Exactly solvable pieces for the spin-3/2 Heisenberg model on the stacked Lieb lattice, J = (1/2, −2/3, 1)

Spins 3/2 sit on the infinite stacked Lieb lattice (identical layers directly above each other). Its 3D cell has three sites (A, B1, B2), and B1(0,1,0) is B1 shifted by (0,1,0) cells. Each cell's seven bonds form three symmetry classes:
class 1, J₁ = 1/2: A–B1, A–B1(0,1,0), A–B2, A–B2(1,0,0) (in a layer, making sheets)
class 2, J₂ = −2/3: A–A(0,0,1) (between layers, making chains)
class 3, J₃ = 1: B1–B1(0,0,1), B2–B2(0,0,1) (between layers, making chains)
H = Σ J Sᵢ·Sⱼ counts each bond once, with ħ = 1. Bound the ground-state energy per site, e.

Decimal bounds are rounded outwards (lower ones down, upper ones up). Gaps and percentages come from the printed numbers.

Let cₖ be the mean of ⟨S·S⟩ over class k. The classes have 4/3, 1/3 and 2/3 bonds per site, so e = (2/3)c₁ − (2/9)c₂ + (2/3)c₃. An operator inequality on a small piece, averaged over its symmetry copies, constrains c₁, c₂ and c₃ in any state. Minimizing e under such constraints gives a lower bound. A piece's sites are numbered as listed, and a sum of spins shares its letter with its quantum number.

Single bonds allow −15/4 ≤ c₁, c₂, c₃ ≤ 9/4, so e ≥ −11/2, with the optimum c = (−15/4, 9/4, −15/4).

Stars.
(a) On the four-arm star {B1, A, A(0,−1,0), B1(0,0,1), B1(0,0,−1)}, K = S₂+S₃+S₄+S₅ and T = S₁+K give S₁·K = (1/2)T(T+1) − (1/2)K(K+1) − 15/8, with minimum −21/2 at (K, T) = (6, 9/2) (next −9 at (5, 7/2), then −15/2 at (4, 5/2)). Its bonds 1–2, 1–3 (class 1) and 1–4, 1–5 (class 3) give 2c₁ + 2c₃ ≥ −21/2, which the last optimum's −15 violates.
By c₂ ≤ 9/4 and (a), e = (2/9)(−c₂) + (1/3)(2c₁ + 2c₃) ≥ −1/2 − 7/2 = −4, now at c = (−21/8, 9/4, −21/8).

Complete multipartite pieces gain nothing, as c = (−21/8, 9/4, −21/8) still satisfies the one inequality kept for these pieces: 2c₁ + c₂ + c₃ ≥ −12, from equal weights on the square {A, B1(0,0,1), B1, A(0,0,1)} (opposite corners first).

Trial states give upper bounds.
Put B1 and B2 down and A up, reversing with each step along the third axis. Then 4 of 4, 1 of 1 and 2 of 2 bonds are antiparallel, so c = (−9/4, −9/4, −9/4) and e ≤ −5/2 = −2.5.
On each antiparallel bond of class 1 or 3, with i up and j down, now apply exp(−2iθ SˣᵢSʸⱼ), and write s = sin θ, u = cos θ. These gates commute, and a partner of spin S shortens a site's mean spin by u^(2S). Summing 2S over a site's partners gives m = 12. With g = uᵐ⁻¹, a gated bond's ⟨S·S⟩ is multiplied by gᵢgⱼ + s(gᵢ + gⱼ), and any other's by u^(2S) for each partner that its ends don't share:
  c₁ = −(9/4)u²² − (9/2)su¹¹
  c₂ = −(9/4)u²⁴
  c₃ = −(9/4)u²² − (9/2)su¹¹
At s = 0.1, c ≈ (−2.4403, −1.9944, −2.4403) and e ≤ −2.8105.

Each row keeps the pieces above it, except in the last column. Gaps run from the exact fractions above to the −2.8105 of the gated state, relative to its magnitude.
pieces added | inequalities kept for these pieces (the strongest for each left side) | e ≥ | gap | e ≥ from these and single bonds
single bonds | 6 | −5.5000 | 96% | −5.5000
stars | 10 | −4.0000 | 42% | −4.0000
complete multipartite pieces | 1 | −4.0000 | 42% | −5.5000
Of the inequalities kept in all rows together, nine aren't printed above, as no bound in the table needs them.

So −4.0000 ≤ e ≤ −2.8105. The gated state leaves slack 4.2444 in c₂ ≤ 9/4 and 0.7388 in (a). Multiplied by 2/9 and 1/3, that is 79% and 21% of the gap of 1.1895. With e ≤ −2.8105, single bonds and the lettered inequalities force c₁ ≤ 0.285; c₂ ≥ −3.103; c₃ ≤ 0.285.